Young-diagram inequalities for the SU(3) J₂–J₃ chain

For each n ∈ ℤ, the site aₙ has three states (colours), P swaps two sites, and

H = Σₙ [4 P(aₙ, aₙ₊₂) + P(aₙ, aₙ₊₃)].

Bound the ground-state energy per site, e, in exact rationals.

Bounds and percentage ranges are rounded outwards (lower ends down, upper ends up), but values after ≈ are rounded to the nearest. The gap and percentages come from the printed bounds.

Averaged over n, let x = ⟨P(aₙ, aₙ₊₂)⟩ and y = ⟨P(aₙ, aₙ₊₃)⟩, so that e = 4x + y. A block here is two groups of sites, with one coupling inside each and one between them. The sum P(A) of all swaps in a group equals Σ(column − row) over the boxes of its Young diagram, which has at most three rows and is written by row lengths. The swaps across are P(A; B) = P(A ∪ B) − P(A) − P(B), and α⊗β → γ gives the diagrams of A, B and A ∪ B. A block's lowest level is a linear inequality on the means, and a linear program combines these.

Single bonds give x ≥ −1 and y ≥ −1, so e ≥ −4 − 1 = −5. Such blocks of three gain nothing in x and y alone.

Blocks of four sites:
- P(a₁, a₆; a₃, a₄) is least for [11]⊗[2] → [211], at −2 + 1 − 1 = −2, tied with [2]⊗[11] → [211] and [2]⊗[2] → [22], so x + y ≥ −1 (the last optimum had −2).
Then e = 3x + (x + y) ≥ −3 − 1 = −4. An optimal point is x = −1, y = 0. Such blocks of five or six gain nothing in x and y alone.

Bring in the uncoupled p = ⟨P(aₙ, aₙ₊₄)⟩, which must cancel in the end:
- P(a₁, a₇; a₃, a₅) is least for [11]⊗[2] → [211], at −2 + 1 − 1 = −2, tied with [2]⊗[11] → [211] and [2]⊗[2] → [22], so x + p ≥ −1.
- 2P(a₁, a₅; a₃) − P(a₁, a₅) is least for [11]⊗[1] → [111], at 2(−3 + 1) − (−1) = −3, tied with [2]⊗[1] → [21], so 4x − p ≥ −3.
Then e = (x + y) + (3/5)(x + p) + (3/5)(4x − p) ≥ −1 − 3/5 − 9/5 = −17/5 = −3.4. An optimal point is x = −4/5, y = −1/5, p = −1/5.

All two-group blocks of up to six among seven consecutive sites, with 6 unknowns, stay at −17/5. The uncoupled p was picked with hindsight, by trying subsets of the means in this program's certificate.

From above, take products of antisymmetrized blocks. A swap is −1 inside one, and between blocks its mean is the chance of equal colours. Periods of 1, 2, 3 and 4 sites were searched.
- Single sites, repeated every four sites: give colour 1 to a₁, a₄, colour 2 to a₂ and colour 3 to a₃. Then x = 0 and y = (1 + 3×0)/4 = 1/4, so e ≤ 1/4 = 0.25.
- Pairs, repeated every four sites: antisymmetrize a₁a₃ in colours {1, 2} and a₂a₄ in colours {1, 3}. Then x = (−2×1 + 2×1/2)/4 = −1/4 and y = 1/4, so e ≤ −3/4 = −0.75.
- Up to three sites, repeated every three sites: antisymmetrize a₁a₃a₅ in a singlet. Then x = (−2×1 + 1/3)/3 = −5/9 and y = 1/3, so e ≤ −17/9 ≈ −1.8889.

Numerically, weighted clusters of 9 sites certify e ≥ −2.887 (2 s), and a matrix-product state of bond dimension 32 certifies e ≤ −2.503 (3 s). The gap between the rational bounds −17/5 and −17/9 is 1.51, about 36% of the best upper bound's depth below the infinite-temperature energy of 5/3. By the numerical bounds, the rational lower bound's own error is 33 to 60% of that gap.

The matrix-product state has x = −0.6606, y = 0.1386 and p = 0.0889 (uncertified). Its excess over −17/5, which includes its own error, is the sum of each inequality's slack times its multiplier:

inequality | slack | multiplier | product
x + y ≥ −1 | 0.4780 | 1 | 0.4780
x + p ≥ −1 | 0.4283 | 3/5 | 0.2570
4x − p ≥ −3 | 0.2687 | 3/5 | 0.1612

These products, from the rounded means, add up to 0.8962.

With coupling J on the y bonds, e = 4x + Jy. Leaving out the uncoupled pairs, the inequalities above give:

J | optimal x, y | e ≥
0 to 4 | −1, 0 | −4
4 to 16 | 0, −1 | −J